An electron in a hard sphere with a cubic field

In atomic units and without spin, H = ½p² − 40(x⁴ + y⁴ + z⁴ − 3x²y² − 3y²z² − 3z²x²) in the continuum ball r < 1, with ψ = 0 at its wall. Enclose E, the lowest level with L_z ≡ 1 mod 4 and odd parity in z. Levels are counted within that sector.

Bounds are rounded outwards (lower ones and floors down, upper ones up). Gaps come from the printed numbers.

Split off U = −40(x⁴ + y⁴ + z⁴ − 3x²y² − 3y²z² − 3z²x²), which is at least −40 in the ball. The rest separates, and local energies bound its first levels:
level | orbital (m) | at least | with U = −40
1 | 3d (1) | 16.60 | −23.40
2 | 5g (−3) | 33.47 | −6.53
3 | 5g (1) | 33.47 | −6.53
4 | 4d (1) | 41.35 | 1.35
5 | 7i (−3) | 55.25 | 15.25
6 | 7i (1) | 55.25 | 15.25
7 | 7i (5) | 55.25 | 15.25
8 | 6g (−3) | 68.50 | 28.50
9 | 6g (1) | 68.50 | 28.50
10 | 5d (1) | 75.92 | 35.92
11 | 9l (−7) | 81.80 | 41.80

Try f = r²(1 − r)Y(2, 1), where Y(ℓ, m) are normalized spherical harmonics with Condon–Shortley signs.
  (x⁴ + y⁴ + z⁴ − 3x²y² − 3y²z² − 3z²x²)Y(2, 1) = r⁴[−(4/21)Y(2, 1) + (5√6/231)Y(4, 1) − (5√42/231)Y(4, −3) + (5√30030/6006)Y(6, 5) + (5√455/429)Y(6, 1) + (0.033693)Y(6, −3)], and ⟨r⁴⟩ = 42/143.
With ⟨½p²⟩ = 18, E ≤ 18 + 320/143 ≤ 20.24, and the variance is 176.9. Temple's bound E ≥ ⟨H⟩ − variance/(ρ − ⟨H⟩) needs a floor ρ under level 2 but above ⟨H⟩, and −6.53 is too low.

To raise it, replace U by sU − 40(1 − s), so that every level rises with s. A floor ρ for one level then stays valid at larger s. There, each negative root of (H − ρ)v = μ(H − ρ)²v in a basis gives a floor ρ + 1/μ for one of the levels below (Lehmann). With 168 polynomials, and each s chosen beforehand from their Ritz values:
s | floor used | new floors, from level 1 | seconds, given the matrices
0.1 | 41.80 for level 11 | −19.23, −2.69, −2.25, 5.51, 18.99, 19.41, 19.50, 32.37, 32.72, 40.08 | 0.01
0.25 | 40.08 for level 10 | −13.00, 3.05, 4.14, 11.72, 24.59, 25.63, 25.85, 38.16, 39.02 | 0.009
0.5 | 38.16 for level 8 | −2.66, 12.52, 14.74, 22.00, 33.91, 35.94, 36.39 | 0.01
0.75 | 33.91 for level 5 | 7.62, 21.91, 25.25, 32.20 | 0.01
0.9 | 32.20 for level 4 | 13.76, 27.49, 31.51 | 0.01
1 | 31.51 for level 3 | 17.84, 31.18 | 0.01
With ρ = 31.18 as the floor for level 2, the single function f gives E ≥ 20.238 − 176.9/10.94 ≥ 4. Four orthogonal functions, each normalized, do better:
function | row of H | row of H² | coefficient
r²(1 − r)Y(2, 1) | 20.2378, 7.9019, 1.9114, −3.4951 | 586.497, 972.844, 144.845, −337.124 | 50
r²(1 − r)(r − 7/10)Y(2, 1) | 7.9019, 50.3673, 1.5563, −3.3728 | 972.844, 4338.964, 216.040, −550.051 | −12
r⁴(1 − r)Y(4, −3) | 1.9114, 1.5563, 42.1765, 0.8380 | 144.845, 216.040, 2745.120, 87.828 | −1
r⁶(1 − r)Y(6, 1) | −3.4951, −3.3728, 0.8380, 65.6669 | −337.124, −550.051, 87.828, 7419.017 | 1
That mixture has ⟨H⟩ ≈ 48048.927/2646 ≈ 18.1591, ⟨H²⟩ ≈ 903818.281/2646 ≈ 341.579 and variance 11.8, so 17.25 ≤ E ≤ 18.16.

Lehmann's lower bound is Temple's for the best mixture. Here it and Ritz's upper bound use polynomials in r, x, y and z that vanish at the wall, and Δ ≈ 13.3 is the distance to level 2.
degree | functions | Lehmann from 31.18 | Ritz | gap/Δ | seconds, given the matrices
3 | 1 | 4 | 21 | 1.3 | 0.002
4 | 2 | 17.1 | 18.3 | 0.090 | 0.004
5 | 5 | 17.18 | 18.18 | 0.075 | 0.004
6 | 8 | 17.40 | 18.14 | 0.056 | 0.004
7 | 14 | 17.50 | 17.93 | 0.032 | 0.003
9 | 30 | 17.823 | 17.852 | 0.0022 | 0.003
11 | 55 | 17.838 | 17.849 | 8.3e-4 | 0.006
13 | 91 | 17.84782 | 17.84808 | 2.0e-5 | 0.007
16 | 168 | 17.8480512 | 17.8480567 | 4.1e-7 | 0.02
The first floor, −6.53, is below E itself.

The best function has ⟨x⁴ + y⁴ + z⁴ − 3x²y² − 3y²z² − 3z²x²⟩ ≈ −0.0190 (f has −0.0559), and its largest weights are 0.9843 on Y(2, 1), 0.0065 on Y(4, −3), 0.0063 on Y(6, 1), 0.0016 on Y(6, 5) and 9.3e-4 on Y(4, 1) (uncertified).

Scaling the applied field:
factor | steps in s | level 2's floor before | after | lower | upper
0.1 | 1 | 29.47 | 33.31 | 16.7745 | 16.7746
0.3 | 1 | 21.47 | 32.95 | 17.0785 | 17.0786
0.7 | 3 | 5.47 | 32.04 | 17.5754 | 17.5755
1 | 6 | −6.53 | 31.18 | 17.8480 | 17.8481
Factor 1.3 was skipped, as level 2's floor would lie barely above E.